Temple's inequality by Wick ordering in two dimensions

(a) A particle in two dimensions has H = −∇² + V with V = x⁴/10 + x²y²/5 + 2y⁴ + x²y/5 + y² (ħ²/2m = 1). E₀ is its lowest energy. Enclose E₀ from the mean and variance of H in a Gaussian.
(b) As in (a), with V = x⁴/10 + x²y²/5 + 2y⁴ + x²y/5 + x² + y².
(c) As in (a), with V = x⁴/10 + x²y²/5 + 2y⁴ + x²y/5 + 4x² + y².

Bounds are rounded outwards (lower ones down, upper ones up), and energy variances are rounded up. Gaps and percentages come from the rounded numbers as printed.

(a) The ground state is unchanged by every reversal of coordinates that keeps V; let E₁ be the next such level. With V₀ = 4x²/9 + 25y²/9,
  V − V₀ = (1/10)(x² + y² + y − 20/9)² + (19/10)(y² − y/19 − 55/114)² + (15/38)(y + 119/270)² − 2461/2430
V₀'s first such excited state is the one that grows as x² times its Gaussian, at 2/3 + 5/3 + 4/3 + 4/3 = 5, so E₁ ≥ 5 − 2461/2430 > 39/10 = ρ. If E₁ ≥ ρ, then (H − E₀)(H − ρ) ≥ 0, so a state of mean energy η < ρ and variance σ² gives Temple's bounds η − σ²/(ρ − η) ≤ E₀ ≤ η.

If a Gaussian φ² gives x the variance α, the Wick powers :x²: = x² − α, :x³: = x³ − 3αx and :x⁴: = x⁴ − 6αx² + 3α² are orthogonal, with ⟨(:xⁿ:)²⟩ = n!αⁿ. Mixed powers are their products. In them, the constant term of Hφ/φ is η and the rest gives σ².

Take φ = e^(−x²/2 − y²), with variances (1/2, 1/4). Then
  Hφ/φ = x⁴/10 + x²y²/5 + 2y⁴ + x²y/5 − x² − 3y² + 3
    = (1/10):x⁴: + (1/5):x²y²: + 2:y⁴: + (1/5):x²y: − (13/20):x²: + (1/10):y²: + (1/10):y: + 89/40
  σ² = (1/10)²(3/2) + (1/5)²(1/16) + 2²(3/32) + (1/5)²(1/8) + (13/20)²(1/2) + (1/10)²(1/8) + (1/10)²(1/4) ≤ 0.613
with 61% of that from :y⁴:. So η = 89/40 and E₀ ≥ 89/40 − 0.613/(39/10 − 89/40) = 24911/13400 > 1.859.

Take φ = e^(−x²/3 − y²), with variances (3/4, 1/4). Then
  Hφ/φ = x⁴/10 + x²y²/5 + 2y⁴ + x²y/5 − 4x²/9 − 3y² + 8/3
    = (1/10):x⁴: + (1/5):x²y²: + 2:y⁴: + (1/5):x²y: + (1/18):x²: + (3/20):y²: + (3/20):y: + 1039/480
  σ² = (1/10)²(243/32) + (1/5)²(9/64) + 2²(3/32) + (1/5)²(9/32) + (1/18)²(9/8) + (3/20)²(1/8) + (3/20)²(1/4) ≤ 0.48
with 78% of that from :y⁴:. So η = 1039/480 and E₀ ≥ 1039/480 − 0.48/(39/10 − 1039/480) > 1.887.

So 1.887 ≤ E₀ ≤ 2.165, a gap of 13% of the zero-point energy. Numerically (uncertified) E₀ ≈ 2.1356. On the same scale the lower bounds 1.859 and 1.887 miss it by 13% and 12%, and the upper bounds 2.225 and 2.165 by 4.2% and 1.4%.

(b) With V₀ = x² + 4y²,
  V − V₀ = (1/10)(x² − y²/4 + y)² + (319/160)(y² + 4y/319 − 260/319)² + x²y²/4 + (191/1276)(y + 26/191)² − 507/382
V₀'s first such excited state is the one that grows as x² times its Gaussian, at 1 + 2 + 2 + 2 = 7, so E₁ ≥ 7 − 507/382 > 28/5 = ρ.

Take φ = e^(−x²/2 − y²), with variances (1/2, 1/4). Then
  Hφ/φ = x⁴/10 + x²y²/5 + 2y⁴ + x²y/5 − 3y² + 3
    = (1/10):x⁴: + (1/5):x²y²: + 2:y⁴: + (1/5):x²y: + (7/20):x²: + (1/10):y²: + (1/10):y: + 109/40
  σ² = (1/10)²(3/2) + (1/5)²(1/16) + 2²(3/32) + (1/5)²(1/8) + (7/20)²(1/2) + (1/10)²(1/8) + (1/10)²(1/4) ≤ 0.463
with 81% of that from :y⁴:. So η = 109/40 and E₀ ≥ 109/40 − 0.463/(28/5 − 109/40) = 58971/23000 > 2.563.

So 2.563 ≤ E₀ ≤ 2.725, a gap of 6.0% of the zero-point energy. Numerically (uncertified) E₀ ≈ 2.6944. On the same scale the lower bound misses it by 4.9%, and the upper by 1.1%.

(c) With V₀ = 4x² + 4y²,
  V − V₀ = (1/10)(x² − y²/4 + y)² + (319/160)(y² + 4y/319 − 260/319)² + x²y²/4 + (191/1276)(y + 26/191)² − 507/382
V₀'s first such excited state is the one that grows as y times its Gaussian, at 2 + 2 + 4 = 8, so E₁ ≥ 8 − 507/382 > 33/5 = ρ.

Take φ = e^(−x² − y²), with variances (1/4, 1/4). Then
  Hφ/φ = x⁴/10 + x²y²/5 + 2y⁴ + x²y/5 − 3y² + 4
    = (1/10):x⁴: + (1/5):x²y²: + 2:y⁴: + (1/5):x²y: + (1/5):x²: + (1/20):y²: + (1/20):y: + 117/32
  σ² = (1/10)²(3/32) + (1/5)²(1/64) + 2²(3/32) + (1/5)²(1/32) + (1/5)²(1/8) + (1/20)²(1/8) + (1/20)²(1/4) ≤ 0.384
with 98% of that from :y⁴:. So η = 117/32 and E₀ ≥ 117/32 − 0.384/(33/5 − 117/32) > 3.525.

So 3.525 ≤ E₀ ≤ 3.657, a gap of 3.6% of the zero-point energy. Numerically (uncertified) E₀ ≈ 3.6382. On the same scale the lower bound misses it by 3.1%, and the upper by 0.52%.